Bound states of a network with seven attractive vertices and four leads

The wires are AB, BC, BD, CK, CL, DE, DF, EG, FH, FI, GJ, HI, IK, JL of length 1. Half-infinite leads start at A, B, G and J. A continuous ψ has the energy ∫ψ′² + Σαψ(vertex)², with α = −1 at A, C, E, G, H, J and K; α = 0 at B, F and I; α = 2 at D and L. Count the levels λ = −κ² below the continuum, and bound them.

Bounds on λ and κ are rounded outwards (lower ones down, upper ones up), and for the supersolution κ coth κℓ is rounded down and κ/sinh κℓ up. Percentages and factors come from the printed bounds, and are rounded up.

For given vertex values, named after the vertices, the least energy is approached with ψ linear on the wires and nearly constant on the leads:

3B² + 2C² + 5D² + E² + 3F² + G² + H² + 3I² + J² + K² + 4L² − 2AB − 2BC − 2BD − 2CK − 2CL − 2DE − 2DF − 2EG − 2FH − 2FI − 2GJ − 2HI − 2IK − 2JL
= (E − D − G)² + (H − F − I)² + 2(F − D/2 − I)² + (J − G − L)² − (G + D + L)² + (K − C − I)² − (I + C + D)² + 4(L − C/4 + D/4)² + (7/4)(C − 4B/7 + 5D/7)² + (61/14)(D − 4B/61)² + (147/61)(B − 61A/147)² − (61/147)A².

With three negative squares, there are exactly three negative levels.

Cutting every wire at its midpoint lowers all levels, and forcing ψ = 0 at a vertex's neighbours raises the lowest. Either way, each attractive vertex is left at the centre of a star, whose κ solves one equation.

vertex | cut star | pinned star
A | κ[1 + tanh(κ/2)] = 1, κ ≤ 0.739 | unbound: Σ1/ℓ = 1 ≥ 1
C | κ[3 tanh(κ/2)] = 1, κ ≤ 0.84 | unbound: Σ1/ℓ = 3 ≥ 1
E, H, K | κ[2 tanh(κ/2)] = 1, κ ≤ 1.044 | unbound: Σ1/ℓ = 2 ≥ 1
G, J | κ[1 + 2 tanh(κ/2)] = 1, κ ≤ 0.624 | unbound: Σ1/ℓ = 2 ≥ 1

So λ₁ ≥ −1.09. No pinned star binds, though the network does.

For given vertex values, the least energy plus κ²∫ψ² is a quadratic form. Its matrix Q has the diagonal α + κ×(leads) + Σκ coth κℓ and the off-diagonals −κ/sinh κℓ. At κ = 0.61, (κ coth κℓ, κ/sinh κℓ) is (1.121, 0.941) for ℓ = 1. Rounded down and applied to (20, 15, 31, 12, 26, 27, 22, 47, 35, 17, 51, 11), Q gives

A: 0.731×20 − 0.941×15 = 0.505
B: 3.973×15 − 0.941×(20 + 31 + 12) = 0.312
C: 2.363×31 − 0.941×(15 + 51 + 11) = 0.796
D: 5.363×12 − 0.941×(15 + 26 + 27) = 0.368
E: 1.242×26 − 0.941×(12 + 22) = 0.298
F: 3.363×27 − 0.941×(12 + 47 + 35) = 2.347
G: 1.852×22 − 0.941×(26 + 17) = 0.281
H: 1.242×47 − 0.941×(27 + 35) = 0.032
I: 3.363×35 − 0.941×(27 + 47 + 51) = 0.08
J: 1.852×17 − 0.941×(22 + 11) = 0.431
K: 1.242×51 − 0.941×(31 + 35) = 1.236
L: 4.242×11 − 0.941×(31 + 17) = 1.494

Such a positive vector with no negative row (a supersolution) makes Q positive semidefinite, so λ₁ ≥ −0.3721. In general Q has one negative pivot for each level below −κ². Take the pivots from A to L.

At κ = 0.595 they are 0.710, 2.69, 2.01, 4.96, 1.05, 3.14, 0.971, 0.944, 1.46, 0.899, 0.125, 0.087, and at 0.594 the negative one is L's −0.032, so −0.3541 ≤ λ₁ ≤ −0.3528.
At κ = 0.45 they are 0.517, 1.84, 1.69, 4.54, 0.927, 2.95, 0.559, 0.807, 0.802, −0.234, 0.423, 0.256, and at 0.449 the negative ones are J's −0.25 and L's −0.071, so −0.20250 ≤ λ₂ ≤ −0.20160.
At κ = 0.292 they are 0.320, 0.342, −0.761, 12.9, 0.981, 3.00, 0.356, 0.731, 0.408, −1.48, 0.047, 0.490, and at 0.291 the negative ones are C's −0.88, J's −1.6 and K's −0.049, so −0.08527 ≤ λ₃ ≤ −0.08468.

Against those upper bounds, κ² of the deepest cut stars overstates the binding energies by at most a factor of 3.1, a factor of 5.5 and a factor of 13, and the supersolution, with κ set just above the numerical ground state's, overstates the first by at most 5.5%.

With R the inverse of the zero-energy form's matrix, changing one α by −1/Rᵥᵥ makes that form singular, and a level passes through zero.

vertex | α | Rᵥᵥ | the count becomes
A | −1 | −147/61 | 2 for α ≥ −86/147 ≈ −0.585
B | 0 | 0 | 3 for every α
C | −1 | 42/61 | 4 for α < −103/42 ≈ −2.45
D | 2 | 14/61 | 4 for α < −33/14 ≈ −2.36
E | −1 | 20/61 | 4 for α < −81/20 ≈ −4.05
F | 0 | 5/61 | 4 for α < −61/5
G | −1 | −39/61 | 2 for α ≥ 22/39 ≈ 0.564
H | −1 | −13/61 | 2 for α ≥ 48/13 ≈ 3.69
I | 0 | −25/61 | 2 for α ≥ 61/25 ≈ 2.44
J | −1 | 14/61 | 4 for α < −75/14 ≈ −5.36
K | −1 | 14/61 | 4 for α < −75/14 ≈ −5.36
L | 2 | 20/61 | 4 for α < −21/20 ≈ −1.05